Weighted clusters for the spin-1/2 XXZ model on the face-centred cubic lattice, J = −1, Δ = −2

Spins 1/2 sit on the infinite face-centred cubic lattice. Its 3D cell has one site (A), and A(1,0,0) is A shifted by (1,0,0) cells. Each cell's six bonds are equivalent, with J = −1: A–A(1,0,0), A–A(0,1,0), A–A(0,0,1), A–A(1,−1,0), A–A(1,0,1), A–A(0,1,1).
H = Σ J (SˣᵢSˣⱼ + SʸᵢSʸⱼ + Δ SᶻᵢSᶻⱼ) counts each bond once, with Δ = −2 and ħ = 1. Bound the ground-state energy per site, e.

Bounds are rounded outwards (lower ones down, upper ones up). Unless stated otherwise, gaps and percentages come from the printed numbers.

Let t be the mean of ⟨SˣSˣ + SʸSʸ⟩ over the bonds and z that of ⟨SᶻSᶻ⟩ over the bonds. Then e = −6t + 12z. One bond splits by its total Sᶻ, with levels −1, 0, 0.5. Term by term, e ≥ −6 × 1 = −6.0000.

Any state bounds e from above. These repeat a unit along the given cell vectors, perhaps with commuting or disjoint gates on top, so that interval arithmetic can evaluate them on the infinite lattice.
optimized unit | repeated by | e ≤
one unentangled spin | (1,0,0) (0,1,0) (0,0,1) | −1.5 + 10⁻⁶
one spin with 6 commuting gates exp(−iθSᶻSᶻ), one a bond, in local axes | (1,0,0) (0,1,0) (0,0,1) | −1.7544
one 16-site cluster | (3,−1,0) (1,−2,1) (0,2,2) | −1.6366
one 16-site cluster joined by four 4-site gates | (3,−1,0) (1,−2,1) (0,2,2) | −1.7044

For Anderson's cluster bound, spread one cell's total couplings, −6 for t and 12 for z, over the matching terms in a cluster, to make an operator W. Averaged over its symmetry copies, ⟨W⟩ = e in the ground state, so e ≥ λ for its lowest eigenvalue λ. The weights can be tuned, and other terms added with weights that cancel over equivalent places, since neither changes that average. These are six of 49 clusters tried with tuned weights, each the best trade-off of bound and simplicity in its size range, except II, picked as a weaker contrast:
I, a triangle with two of its 22 neighbours: A, A(1,0,0), A(0,0,−1), A(0,1,0), A(0,−1,−1)
II, a square with two of its 26 neighbours: A, A(1,0,0), A(1,1,1), A(0,1,1), A(0,1,0), A(1,0,1)
III, a triangle with one of its 22 neighbours and three further sites: A, A(1,0,0), A(0,0,−1), A(0,1,0), A(0,2,0), A(−1,2,0), A(0,2,1)
IV, A with eight of its twelve neighbours: A, A(−1,0,0), A(0,1,1), A(0,−1,−1), A(0,−1,0), A(0,0,1), A(−1,1,0), A(−1,0,−1), A(1,0,0)
V, A with eleven of its twelve neighbours: A, A(−1,0,0), A(0,1,1), A(0,−1,−1), A(0,−1,0), A(0,0,1), A(−1,1,0), A(−1,0,−1), A(0,1,0), A(0,0,−1), A(1,−1,0), A(1,0,1)
VI, A with its twelve neighbours: A, A(1,0,0), A(−1,0,0), A(0,1,0), A(0,−1,0), A(0,0,1), A(0,0,−1), A(1,−1,0), A(−1,1,0), A(1,0,1), A(−1,0,−1), A(0,1,1), A(0,−1,−1)

The table has certified lower bounds on e, with the number of free weights in brackets. The gap is from a row's best bound to the best trial state's energy, relative to that energy's magnitude, 1.7544.
cluster | sites | bonds | equal weights | tuned weights | added pair terms | added four-site terms | gap | seconds
I | 5 | 8 | −2.6306 | −2.4600 (8) | none free | −2.4503 (14) | 40% | 0.1
II | 6 | 12 | −2.5812 | none free | none free | none free | 47% | 0.2
III | 7 | 12 | −2.5329 | −2.2391 (2) | none free | −2.2388 (3) | 28% | 0.4
IV | 9 | 18 | −2.3853 | −2.0704 (12) | −2.0456 (22) | not run | 17% | 1
V | 12 | 31 | −2.2257 | −1.9093 (18) | −1.9091 (36) | not run | 8.8% | 6
VI | 13 | 36 | −2.1486 | −1.8747 (2) | none free | not run | 6.9% | 2
On VI, tuned weights close 69% of the gap from −2.1486 and added pair terms none. The 5 sites of I beat the 6 of II by 0.1309.

Number the sites of IV from 1 to 9. Each row's terms share its weight evenly.
for | terms | equal weight | mean in a ground state of that W | tuned weight
t | 1–2 | −1/3 | 0.253 | −0.86
t | 1–3, 1–4 | −2/3 | 0.228 | −2.1
t | 1–5, 1–6, 1–7, 1–8 | −4/3 | 0.242 | −3.89
t | 1–9 | −1/3 | 0.196 | −0.97
t | 2–5, 2–6, 2–7, 2–8 | −4/3 | 0.263 | 0.6
t | 3–6, 3–7, 4–5, 4–8 | −4/3 | 0.317 | 0.79
t | 5–6, 7–8 | −2/3 | 0.255 | 0.43
z | 1–2 | 2/3 | −0.034 | 1.41
z | 1–3, 1–4 | 4/3 | −0.027 | 2
z | 1–5, 1–6, 1–7, 1–8 | 8/3 | −0.035 | 4.82
z | 1–9 | 2/3 | −0.085 | 1
z | 2–5, 2–6, 2–7, 2–8 | 8/3 | −0.068 | 1.12
z | 3–6, 3–7, 4–5, 4–8 | 8/3 | −0.128 | 0.96
z | 5–6, 7–8 | 4/3 | −0.066 | 0.69
Equal weights let z be −0.128 on 3–6 but −0.027 on the equivalent 1–3. Tuning gives these two terms the weights 0.24 and 1.0, and both means become −0.039 in a mixture of the tuned W's lowest states. For total Sᶻ = 1/2, 3/2, 5/2, 7/2, 9/2, W's lowest levels are −2.0704, −2.0699, −2.0681, −2.0540, 3.0000. With these rounded weights, interval Cholesky factorization proves W ≥ −2.0704, so e ≥ −2.0704.

That optimum still tells apart operators that the lattice makes equivalent. Added terms equalize the sets (a), (b) and (c) in turn, each the best of up to four tried, using six of the ten further free weights.
set | added terms | mean just before its turn | weight
(a) | SˣSˣ + SʸSʸ on 2–3, 2–4 | 0.237 | −0.53
(a) | SˣSˣ + SʸSʸ on 3–9, 4–9 | 0.268 | 0.66
(a) | SˣSˣ + SʸSʸ on 5–8, 6–7 | 0.235 | −0.13
(b) | SˣSˣ + SʸSʸ on 3–5, 3–8, 4–6, 4–7 | 0.262 | −0.37
(b) | SˣSˣ + SʸSʸ on 5–7, 6–8 | 0.246 | −0.5
(b) | SˣSˣ + SʸSʸ on 5–9, 6–9, 7–9, 8–9 | 0.276 | 0.87
(c) | Sᶻ₂Sᶻ₃, Sᶻ₂Sᶻ₄ | −0.011 | −0.04
(c) | Sᶻ₃Sᶻ₉, Sᶻ₄Sᶻ₉ | −0.015 | −0.3
(c) | Sᶻ₆Sᶻ₇, Sᶻ₅Sᶻ₈ | −0.006 | 0.34
The 14 earlier weights are now 0.19, −2.29, −2.02, −2.81, 0.1, 0.59, 0.24, 2.39, 1.24, 5.81, −1.36, 1.99, 1.03, 0.9. With this rounding, W ≥ −2.0543, so e ≥ −2.0543, a gain of 0.0161. With unrounded weights, the three steps bring 23%, 68% and 9% of the gain. The table's −2.0456 comes from a separate certificate, with all 22 free weights tuned to seven decimals.

The best lower bound is the table's entry for VI with tuned weights, whose certificate isn't printed. So −1.8747 ≤ e ≤ −1.7544, which is 0.2544 to 0.3747 below the unentangled state's −1.5. Diagonalizing 15 sites with periods (2,1,1) (2,−2,1) (1,−2,−2) gives an uncertified −1.8431.
uncertified mean | optimum of cluster VI | best trial state | difference × coefficient in e
t | 0.2676 | 0.2492 | 0.1104
z | −0.0224 | −0.0216 | 0.0096
The last column adds up to 0.1200, which differs from cluster VI's gap of 0.1203 owing to rounding.

Retuning cluster V, without added terms, at other values of Δ gives these bounds, beside its uncertified means:
Δ | e ≥ | t | z
−3.5 | −2.2480 | 0.20 | −0.05
−3 | −2.1087 | 0.23 | −0.04
−2.5 | −1.9960 | 0.25 | −0.03
−1.5 | −1.8410 | 0.27 | −0.02
−1 | −1.7728 | 0.27 | −0.02
0 | −1.6364 | 0.27 | −0.02
Used as a trial state at another Δ, the original ground state has energy e + (−6z)(Δ + 2), which can't be below that row's bound. Since e ≤ −1.7544, Δ = 0 gives z ≤ (−1.6364 + 1.7544)/(−12) ≤ −0.009 and Δ = −3.5 gives z ≥ (−2.2480 + 1.7544)/9 ≥ −0.055.